Relaxation rate of a facilitated spin chain with a softened constraint

In equilibrium the sites of an infinite chain independently hold 0 or 1, with probabilities 1/5 and 4/5. Site i is redrawn at rate 1 if at least one of the sets {i − 2, i + 2}, {i + 1, i + 2} and {i − 2, i − 1, i + 1} holds only 1's, and at rate 1/20 otherwise. Bound the generator's gap Δ.

All bounds are rounded outwards (lower ones down, upper ones up). The percentage width comes from the printed bounds, as does the percentage after “at least”, which is rounded down.

Minus the generator is H = Σhᵢ, where hᵢ = g(1 − average over site i), and the rate g depends on the context, which is written with a dot for that site. Comparison with independent sites gives Δ ≥ 1/20.

On 2 free sites (in parentheses) between fixed ones, the slowest blocks of H are
00(00,01,10,11)00 (and 4 more with this spectrum): [[8,−4,−4,0], [−1,5,0,−4], [−1,0,5,−4], [0,−1,−1,2]]/100, eigenvalues 0, 1/20 (×2), 1/10
00(00,01,10,11)10 (and 1 more with this spectrum): [[8,−4,−4,0], [−1,81,0,−80], [−1,0,5,−4], [0,−20,−1,21]]/100, characteristic polynomial x(20x − 1)(2000x² − 2200x + 181), eigenvalues 0, 1/20, 0.0896, 1.01
00(00,01,10,11)11 (and 3 more with this spectrum): [[84,−80,−4,0], [−20,100,0,−80], [−1,0,81,−80], [0,−20,−20,40]]/100, characteristic polynomial x(x − 1)(100x² − 205x + 86), eigenvalues 0, (41 − √305)/40, 1, (41 + √305)/40
01(00,01,10,11)01 (and 1 more with this spectrum): [[84,−80,−4,0], [−20,24,0,−4], [−1,0,81,−80], [0,−1,−20,21]]/100, eigenvalues 0, 1/20, 1, 21/20
01(00,01,10,11)10: [[8,−4,−4,0], [−1,81,0,−80], [−1,0,81,−80], [0,−20,−20,40]]/100, characteristic polynomial x(100x − 81)(100x² − 129x + 10), eigenvalues 0, 0.0828, 81/100, 1.21

On 3 free sites, the slowest blocks of H are
00(000,001,010,011,100,101,110,111)00: [[12,−4,−4,0,−4,0,0,0], [−1,9,0,−4,0,−4,0,0], [−1,0,9,−4,0,0,−4,0], [0,−1,−1,82,0,0,0,−80], [−1,0,0,0,9,−4,−4,0], [0,−1,0,0,−1,6,0,−4], [0,0,−1,0,−1,0,6,−4], [0,0,0,−20,0,−1,−1,22]]/100, characteristic polynomial x(20x − 1)²(10x − 1)²(50000x³ − 62500x² + 12300x − 617), eigenvalues 0, 1/20 (×2), 0.0824, 1/10 (×2), 0.147, …
00(000,001,010,011,100,101,110,111)01: [[12,−4,−4,0,−4,0,0,0], [−1,9,0,−4,0,−4,0,0], [−1,0,9,−4,0,0,−4,0], [0,−1,−1,82,0,0,0,−80], [−1,0,0,0,85,−80,−4,0], [0,−1,0,0,−20,25,0,−4], [0,0,−1,0,−1,0,82,−80], [0,0,0,−20,0,−1,−20,41]]/100, eigenvalues 0, 1/20, 0.0794, 0.0953, 0.137, …

Upper bounds. A test function Σₓe^(ikx)uₓ gives Δ ≤ f/S, its Dirichlet form over its variance, per site. Below, [w] is 1 where the string w occurs and 0 elsewhere. For u = [0000] at k = 0, f sums probability × rate × |change|² over one direction of each move that contributes: 000(1→0)000 4/78125 × 1/100 × 16; 000(1→0)001 16/78125 × 1/100 × 9; 000(1→0)01 16/15625 × 1/100 × 4; 000(1→0)10 16/15625 × 1/100 × 1; 000(1→0)11 64/15625 × 1/5 × 1; 100(1→0)000 16/78125 × 1/100 × 9; 100(1→0)001 64/78125 × 1/100 × 4; 100(1→0)01 64/15625 × 1/100 × 1; 10(1→0)000 16/15625 × 1/100 × 4; 10(1→0)001 64/15625 × 1/100 × 1; 1(1→0)000 16/3125 × 1/100 × 1. S is the Fourier sum of the covariances at all distances, and both come from unrounded values. The best few distinct bounds from each length of string, with k the best multiple of π/2 or π/3 for each u:
u | mean | covariance at distance 0, 1, … | k | S | f | Δ ≤
[0] | 1/5 | 4/25 | 0 | 4/25 | 0.1403 | 0.877
[10] | 4/25 | 84/625, −16/625 | π | 116/625 | 0.1701 | 0.917
[11] | 16/25 | 144/625, 64/625 | 0 | 272/625 | 6744/15625 | 843/850
[000] | 1/125 | 124/15625, 24/15625, 4/15625 | 0 | 36/3125 | 141/15625 | 47/60
[010] | 4/125 | 484/15625, −16/15625, 64/15625 | π | 644/15625 | 0.0383 | 0.930
[0000] | 1/625 | 0.00160, 0.000317, 24/390625, 4/390625 | 0 | 928/390625 | 2192/1953125 | 137/290
[00000] | 1/3125 | 0.000320, 0.0000639, 0.0000127, 2.46×10⁻⁶, … | 0 | 0.0004788 | 0.0002437 | 0.509
[000000] | 1/15625 | 0.0000640, 0.0000128, 2.56×10⁻⁶, 5.08×10⁻⁷, … | 0 | 23424/244140625 | 0.0000525697024 | 263/480
Optimizing u on 2, 3, 7, 9 sites (2, 4, 64, 256 parameters, 0.5 s) gives Δ ≤ 0.843, 0.614, 0.345, 0.330 at k = 0.

Lower bounds. Let εₘ be the least nonzero level of m consecutive terms with the worst fixed boundary. Terms more than 2 apart commute, so their products are ≥ 0, and ‖h‖ ≤ 1. Squaring the block and adding its translates, as Knabe did, then gives Δ ≥ (mεₘ − 2²)/(m − 2), which no length below makes positive. More flexibly, a semidefinite program makes Σᵢⱼhᵢhⱼ/(m − |i − j|) − γΣhᵢ/m + Y⊗1 − 1⊗Y ≥ 0 on the block, where Y acts on the excited states of m − 1 terms, within each class of strings that they connect. Over all translates Y cancels and only distant products are missing, so H² ≥ γH and Δ ≥ γ.
m | largest matrix | εₘ ≥ | that boundary | unknowns in Y | γ | seconds
3 | 8 | 1/20 | 00…00 | 96 | 0.0600 | 0.08
4 | 16 | 1/20 | 00…00 | 448 | 0.113 | 0.2
5 | 32 | 1/20 | 00…00 | 1920 | 0.171 | 2
6 | 64 | 1/20 | 00…00 | 7936 | 0.192 | 96
7 | 128 | 0.049999 | 00…00 | – | not run | 0.1
8 | 256 | 0.049999 | 00…00 | – | not run | 0.5

What mattered at m = 5. Each version of that inequality is limited by a worst block state (uncertified), whose products at distance 0, 1, … add up to about the best γ, in units of its energy. With Y = 0 it has ≈0, ≈0, ≈0, ≈0, 100% of its energy on successive terms (averaged over degenerate states), whereas Y forces equal shares.
version | % of its energy in the leading contexts | products by distance | γ
Y = 0 | 11·00: 64, 01·00: 16, 10·00: 16, 00·00: 4 | 0.0500, ≈0, ≈0, ≈0, ≈0 | 0.0499
no products beyond distance 2 | 01·10: 27, 01·01: 15, 10·10: 15, 00·10: 14, the rest: 29 | 0.1245, −0.0163, −0.0085 | 0.0996
full | 01·10: 30, 00·10: 14, 01·00: 14, 01·01: 14, the rest: 28 | 0.104, −0.009, 0.007, 0.035, 0.034 | 0.171

So 0.192 ≤ Δ ≤ 0.330, a width of 42% of the upper bound. The level ε₈ ≤ 0.050001, with ≈0, ≈0, ≈0, ≈0, ≈0, ≈0, ≈0, 100% of its energy on successive terms (averaged over its degenerate states), lies at least 73% below Δ: the ends put it inside the bulk gap.